Ground-state energy in 6 dimensions of matter with the Riesz repulsion 1/r⁷

Identical classical particles lie in 6 dimensions at mean density 1, with the pair energy v(r) = 1/r⁷. Bound e₀, the infimum of the energy per particle e over all periodic configurations, with any cell and any number of particles in it.

Bounds are rounded outwards (lower ones down, upper ones up). Gaps come from the printed bounds, and shares of the slack are rounded so that they add up.

The potential is a mixture of Gaussians, v = ∫ exp(−τr²) dμ with dμ = τ^(5/2) dτ/Γ(7/2). Each is positive and has a positive transform, so it contributes at least the larger of 0 and [(π/τ)³ − 1]/2. So split v at τ = π into the narrow part s = Γ(7/2, πr²)/(Γ(7/2) r⁷) and the wide part w, with ŵ(k) = ∫₀^π (π/τ)³ exp(−π²k²/τ) dμ. Poisson summation gives
e = b + ½ Σ n s(r) + ½ Σ m ŵ(k),
where n is the mean number of partners at distance r, m ≥ 0 is the Bragg intensity at |k| > 0 (1 for each reciprocal vector of a lattice), and transforms use exp(−2πik·x). Both sums are nonnegative, as in Onsager's argument, so e₀ ≥ b = [ŵ(0) − w(0)]/2 ≈ (33.07336 − 4.72477)/2, which rounds down to 14.1742.

The lowest six of 8 crystals, with both sums taken over all shells and their tails bounded:
crystal | first two r (n) | ½ Σ n s | first two k (m) | ½ Σ m ŵ | e, at most
E₆ | 1.29 (72), 1.825 (270) | 0.997 | 1.265 (54), 1.55 (72) | 0.496 | 15.668
E₆* | 1.265 (54), 1.55 (72) | 1.022 | 1.29 (72), 1.825 (270) | 0.491 | 15.688
D₆⁺ | 1.225 (32), 1.414 (60) | 1.090 | 1.225 (32), 1.414 (60) | 0.519 | 15.784
D₆ | 1.26 (60), 1.782 (252) | 1.144 | 1.122 (12), 1.375 (64) | 0.574 | 15.893
D₆* | 1.122 (12), 1.375 (64) | 1.303 | 1.26 (60), 1.782 (252) | 0.546 | 16.024
A₆ | 1.203 (42), 1.701 (210) | 1.453 | 1.089 (14), 1.406 (42) | 0.696 | 16.324

The sums can't both be small. For any radial Schwartz function g, Σ n g(r) − Σ m ĝ(k) = ĝ(0) − g(0), so g ≤ s and ĝ ≥ −ŵ give Cohn and Kumar's bound e₀ ≥ b + [ĝ(0) − g(0)]/2. One shell, the same in r and k, satisfies this identity for every cubic in x = πr² times e⁻ˣ if 2x² − 15x + 20 = 0 and n = m = eˣ/((2/3)x − 1). The larger root is x = 5.766, so r = 1.3547 and n = 112.2. A cubic can thus gain at most (112.2/2)(0.01398 + 0.007304), which rounds up to 1.20. With x = πr² and y = πk², the transform takes x, x², x³ times e⁻ˣ to 3 − y, 12 − 8y + y², 60 − 60y + 15y² − y³ times e⁻ʸ. So
g = (0.408 + 0.334x + 0.442x² − 0.0657x³) e⁻ˣ has
ĝ = (2.772 + 0.072y − 0.5435y² + 0.0657y³) e⁻ʸ.
Interval arithmetic proves both inequalities for this pair, which gains 1.182: e₀ ≥ 15.35.

Optimized polynomials, verified in the same way. Gaps are relative to the upper bound. The shells (uncertified) are the first with a weight over 0.001 in the relaxed optimum, the cheapest n, m ≥ 0 that obey Poisson's formula to that degree. No configuration need have them.
degree | r (n) | k (m) | lower bound | gap | seconds
3 | 1.355 (112) | 1.355 (112) | 15.368 | 1.9% | 0.06
7 | 1.321 (89), 2 (670) | 1.321 (89), 2 (670) | 15.515 | 0.98% | 0.09
11 | 1.316 (86.1), 1.957 (518) | 1.316 (86.1), 1.957 (518) | 15.535 | 0.85% | 0.1
19 | 1.315 (85.3), 1.943 (470) | 1.315 (85.3), 1.943 (470) | 15.540 | 0.82% | 0.2
31 | 1.315 (85.3), 1.942 (467) | 1.315 (85.3), 1.942 (467) | 15.541 | 0.81% | 0.2
So 15.541 ≤ e₀ ≤ 15.668.

On the E₆ crystal, the slack n (s − g)/2 or m (ŵ + ĝ)/2 of the last g is shared as 7.4% at r = 1.29, 13.7% at r = 1.825, 2.9% at r = 2.235, 18.9% at k = 1.265, 52.6% at k = 1.55, 1.6% at k = 2.001 and 2.9% farther out.

With the g of degree 31, Σ n (s − g) is at most twice the gap of 0.127 in any configuration at least as good as the best crystal here. For r ≤ 1.05, s − g ≥ 0.15, so a particle averages at most 1.7 partners there, where an ideal gas has 6.9.